First stop band of a dielectric stack of four layers

An infinite stack of period 1 has thicknesses d = 0.1, 0.2, 0.3 and 0.4 and permittivities ε = 4, 5, 12 and 1. Let ν be the period over the vacuum wavelength, and λ = (2πν)². At normal incidence −(p u′)′ = λ w u, with p = 1 and w = ε. Bound the edges ν₁ and ν₂ of the first gap.

Bounds are rounded outwards (lower ones down, upper ones up). Percentages come from the printed numbers, and those after “at least” are rounded down.

The edges are the two lowest antiperiodic eigenvalues λⱼ = 1/xⱼ, and by Hadamard's theorem the period's transfer matrix has (2 + tr T)/4 = Π(1 − λxⱼ). A layer with r = d/p, m = wd and φ² = λrm multiplies (u, pu′) by [[cos φ, r sin φ/φ], [−λm sin φ/φ, cos φ]]. The running product T is a power series with exact rational coefficients, shown here cut short and rounded:

through layer | r | m | T₁₁ | T₁₂ | T₂₁ | T₂₂
1 | 0.1 | 0.4 | 1 − 0.02λ + 6.6667×10⁻⁵λ² | 0.1 − 0.00066667λ | −0.4λ + 0.0026667λ² | 1 − 0.02λ + 6.6667×10⁻⁵λ²
2 | 0.2 | 1 | 1 − 0.2λ + 0.0069333λ² | 0.3 − 0.021333λ | −1.4λ + 0.096λ² | 1 − 0.22λ + 0.0077333λ²
3 | 0.3 | 3.6 | 1 − 1.16λ + 0.26793λ² | 0.6 − 0.30333λ | −5λ + 2.22λ² | 1 − 1.84λ + 0.44633λ²
4 | 0.4 | 0.4 | 1 − 3.24λ + 1.3031λ² | 1 − 1.098λ | −5.4λ + 3.0947λ² | 1 − 2.16λ + 0.72233λ²

The full, unrounded product has
(2 + tr T)/4 ≈ 1 − 1.35 λ + 0.50636667 λ² − 0.074406267 λ³ + 0.0058082206 λ⁴ − 0.00028125432 λ⁵ + …

The xⱼ are the Green's operator's eigenvalues, all positive, and Newton's identities give its traces sₙ = Σ xⱼⁿ:
s₁ = Σr Σm/4 = 1×5.4/4 = 1.35
s₂ ≈ 1.35 s₁ − 0.50636667 × 2 ≈ 0.80976666
s₃ ≈ 1.35 s₂ − 0.50636667 s₁ + 0.074406267 × 3 ≈ 0.63280879
s₄ ≈ 1.35 s₃ − 0.50636667 s₂ + 0.074406267 s₁ − 0.0058082206 × 4 ≈ 0.52146860
s₅ ≈ 1.35 s₄ − 0.50636667 s₃ + 0.074406267 s₂ − 0.0058082206 s₁ + 0.00028125432 × 5 ≈ 0.43736622

Since x₁ ≤ s₁, ν₁ ≥ 0.136 (Lyapunov, Krein). The ratio sₙ/sₙ₋₁ bounds x₁ from below, being a weighted mean of the xⱼ. Likewise the roots of (s₃ − xs₂)(s₅ − xs₄) = (s₄ − xs₃)² are Ritz values, and bound x₁ and x₂ from below. From these s₂ to s₅, x² − 1.107867x + 0.2217912 ≈ 0, so x₁ ≥ 0.84556 and x₂ ≥ 0.262. Each leaves less of s₅ for the other: x₁⁵ + x₂⁵ ≤ s₅, with x₂ ≤ x₁, gives x₁ ≤ 0.84708 and x₂ ≤ 0.349. The exact traces confirm all four. Without rounding, in terms of ν = 1/(2π√x), and ending at other traces, against a true gap of about 0.12038 (uncertified, from the roots of 2 + tr T):

last trace | ν₁ | ν₂ | share of the gap proved
1 | ≥ 0.136 | ≥ 0.193 | none
2 | [0.167, 0.206] | ≥ 0.199 | none
3 | [0.1717, 0.1801] | ≥ 0.217 | 30.7%
4 | [0.1726, 0.1745] | [0.237, 0.439] | 51.9%
5 | [0.17292, 0.17308] | [0.269, 0.311] | 79.7%
6 | [0.172961, 0.172972] | [0.2871, 0.2963] | 94.8%
7 | [0.1729638, 0.1729645] | [0.2920, 0.2939] | 98.9%
8 | [0.1729639, 0.1729641] | [0.29308, 0.29345] | 99.8%
9 | [0.1729640, 0.1729641] | [0.293291, 0.293364] | 99.96%

Nine traces take 23 ms and forbid 0.1729641 < ν < 0.293291, a band 52% as wide as its central frequency. By their upper bounds, the two edges supply at least 62% and 21% of s₁, and 95% and 4.0% of s₃. The travel time is Σ√(rm) ≈ 0.200 + 0.447 + 1.04 + 0.400, so Bragg's condition gives ν ≈ 0.240, inside the gap.